Bounds on the magnetization curve of the spin-1 Heisenberg antiferromagnet on a bond-depleted simple cubic lattice, J = (1, 1, 1, 1)

Spins 1 sit on an infinite simple cubic lattice with 1/4 of its bonds removed. Its 3D cell has eight sites (A1 to A4, B1 to B4), and A4(0,1,1) is A4 shifted by (0,1,1) cells. Each cell's 18 bonds form four symmetry classes:
class 1, J₁ = 1: A1–A2, A3–A4(0,1,1) (making dimers)
class 2, J₂ = 1: A1–A3, A1–A3(−1,0,0), A2–A4, A2–A4(−1,0,0) (making chains)
class 3, J₃ = 1: B1–B2, B1–B2(1,0,0), B3–B4, B3–B4(1,0,0) (making chains)
class 4, J₄ = 1: A1–B2, A1–B4, A2–B1, A2–B3, A3–B1(0,1,0), A3–B3(0,0,1), A4–B2(1,0,−1), A4–B4(1,−1,0) (making chains)
H = Σ J Sᵢ·Sⱼ − h Σ Sᶻᵢ counts each bond once, with ħ = 1. Bound the ground-state energy per site e at every h ≥ 0, and the field h* at which all spins become polarized.

Decimal bounds and ranges are rounded outwards (lower ends down, upper ends up). Gaps come from the rounded bounds.

Let c₁, c₂, c₃, c₄ be the mean of ⟨S·S⟩ over each class, and m that of ⟨Sᶻ⟩, which by site letter is m = (1/2)m(A) + (1/2)m(B). Then e = (1/4)c₁ + (1/2)c₂ + (1/2)c₃ + c₄ − hm. A piece with total spin T has Tᶻ ≤ T, so any rising line under its levels, plotted against T, is an operator inequality in Tᶻ. Averaged over the piece's symmetry copies, it holds for these means in any state. S₁, S₂, … are a piece's spins as listed, and a sum of spins shares its letter with its quantum number.

The bond A1–A2 has levels −2, −1, 1 at T = 0, 1, 2, so c₁ ≥ max[−2, 2m(A) − 2, 4m(A) − 3].
The bond A1–A3 likewise gives c₂ ≥ max[−2, 2m(A) − 2, 4m(A) − 3].
The bond B1–B2 likewise gives c₃ ≥ max[−2, 2m(B) − 2, 4m(B) − 3].
The bond A1–B2 likewise gives c₄ ≥ max[−2, m(A) + m(B) − 2, 2m(A) + 2m(B) − 3].
(a) On the five-arm star {A1, A2, A3, B2, B4, A3(−1,0,0)}, K = S₂+…+S₆ and T = S₁+K give S₁·K = (1/2)T(T+1) − (1/2)K(K+1) − 1. Its lowest level for each T is −2, −3, −4, −5, −6, −1, 5 at T = 0, 1, 2, 3, 4, 5, 6, and Tᶻ averages to 4m(A) + 2m(B). So
  c₁ + 2c₂ + 2c₄ ≥ max[−6, 20m(A) + 10m(B) − 26, 24m(A) + 12m(B) − 31].
(b) On the four-arm star {B1, A2, B2, A3(0,−1,0), B2(1,0,0)}, K = S₂+S₃+S₄+S₅ and T = S₁+K give S₁·K = (1/2)T(T+1) − (1/2)K(K+1) − 1. Its lowest level for each T is −2, −3, −4, −5, −1, 4 at T = 0, 1, 2, 3, 4, 5, and Tᶻ averages to 2m(A) + 3m(B). So
  2c₃ + 2c₄ ≥ max[−5, 8m(A) + 12m(B) − 17, 10m(A) + 15m(B) − 21].
(c) On the square {A1, B1, A2, B2} (opposite corners first), K = S₁+S₂, L = S₃+S₄ and T = K+L give K·L = (1/2)T(T+1) − (1/2)L(L+1) − (1/2)K(K+1). Its lowest level for each T is −6, −5, −3, 0, 4 at T = 0, 1, 2, 3, 4, and Tᶻ averages to 2m(A) + 2m(B). So
  c₁ + c₃ + 2c₄ ≥ max[−6, 2m(A) + 2m(B) − 6, 4m(A) + 4m(B) − 7, 6m(A) + 6m(B) − 9, 8m(A) + 8m(B) − 12].
(d) On the two-arm star {A1, B2, B4}, K = S₂+S₃ and T = S₁+K give S₁·K = (1/2)T(T+1) − (1/2)K(K+1) − 1. Its lowest level for each T is −2, −3, −1, 2 at T = 0, 1, 2, 3, and Tᶻ averages to m(A) + 2m(B). So
  2c₄ ≥ max[−3, 2m(A) + 4m(B) − 5, 3m(A) + 6m(B) − 7].

Minimizing e under these, with c₁ ≤ 1, c₂ ≤ 1, c₃ ≤ 1, c₄ ≤ 1, |m(A)| ≤ 1 and |m(B)| ≤ 1, gives a broken line:
h | optimal c₁, c₂, c₃, c₄ | optimal m(A), m(B) | e ≥
0 to 11/3 | −5/11, −16/11, −13/11, −29/22 | 3/11, 9/22 | −11/4 − (15/44)h
11/3 to 5 | −1/2, −3/2, −1, −5/4 | 1/4, 1/2 | −21/8 − (3/8)h
5 to 7 | 0, −1, −1, −1 | 1/2, 1/2 | −2 − (1/2)h
7 to 8 | −1/2, −1, 0, −1/2 | 1/2, 3/4 | −9/8 − (5/8)h
8 to 26/3 | −1, −1, 1/2, −1/8 | 1/2, 7/8 | −5/8 − (11/16)h
26/3 to 28/3 | −1/3, −1/3, 1/3, 0 | 2/3, 5/6 | −1/12 − (3/4)h
above 28/3 | 1, 1, 1, 1 | 1, 1 | 9/4 − h
As e is concave in h, and its slope is at least −1, only the corners need proof, each by a positive combination of the inequalities. For example:
  h = 0: e = (1/4)(c₁ + 2c₂ + 2c₄) + (1/2)(c₃ + c₄) ≥ −3/2 − 5/4 = −11/4
  h = 7: e = (1/2)(c₂ − 2m(A)) + (1/4)(c₃ − 4m(B)) + (1/2)(c₄ − 2m(A) − 2m(B)) + (1/4)(c₁ + c₃ + 2c₄ − 6m(A) − 6m(B)) ≥ −1 − 3/4 − 3/2 − 9/4 = −11/2
  h = 28/3: e = (1/4)(c₁ − 4m(A)) + (1/2)(c₂ − 4m(A)) + (1/2)(c₃ − 4m(B)) + (1/3)(c₄ − 2m(A) − 2m(B)) + (1/3)(2c₄ − 3m(A) − 6m(B)) ≥ −3/4 − 3/2 − 3/2 − 1 − 7/3 = −85/12

Trial states give upper bounds. In the cone state the spins have azimuth 0° at A1, 180° at A2, 180° at A3, 0° at A4, 0° at B1, 180° at B2, 0° at B3, 180° at B4 in every cell, and one polar angle θ. So e ≤ −(9/4) sin²θ + (9/4) cos²θ − h cos θ, which is least at cos θ = (1/9)h, up to 1.
State 1 has A1, A4, B1 and B3 down and the rest up: c₁ = −1, c₂ = −1, c₃ = −1, c₄ = −1 and m = 0, so e ≤ −9/4.
State 2 has all spins up: c₁ = 1, c₂ = 1, c₃ = 1, c₄ = 1 and m = 1, so e ≤ 9/4 − h.

The pieces are added one at a time below. Gaps are relative to 2.250, the size of the trial energy at h = 0. The last column is what the inequalities allow once e is at most the trial energy, before that is rounded.
h | e ≥ from bonds | with (a) | with (b) | with (c) | with (d) | e ≤ | gap | m over its saturated value
0 | −4.500 | −3.500 | −2.750 | −2.750 | −2.750 | −2.250 (state 1) | 22% | ≤ 0.45
2 | −4.500 | −3.750 | −3.523 | −3.432 | −3.432 | −2.472 (cone) | 43% | ≤ 0.61
4 | −4.500 | −4.313 | −4.313 | −4.125 | −4.125 | −3.138 (cone) | 44% | 0.09 to 0.74
6 | −5.250 | −5.250 | −5.250 | −5.000 | −5.000 | −4.250 (cone) | 33% | 0.25 to 0.85
8 | −6.250 | −6.250 | −6.250 | −6.250 | −6.125 | −5.805 (cone) | 14% | 0.43 to 0.96

Above h = 28/3 the lower bound equals the polarized state's energy, so h* ≤ 28/3. The cone is lower than that state up to h = 9. Small tilts εu, with u = −3, 3, 3, −3, −2, 2, −2, 2 on A1, A2, A3, A4, B1, B2, B3, B4, do better. As Σ(uᵢ − uⱼ)² is 72, 144, 64 and 200 by class, they change a cell's energy by ε²/2 times hΣSᵢuᵢ² − ΣJSᵢSⱼ(uᵢ − uⱼ)² = 52h − 480, which is negative for h < 120/13. So 9.230 ≤ h* ≤ 9.334.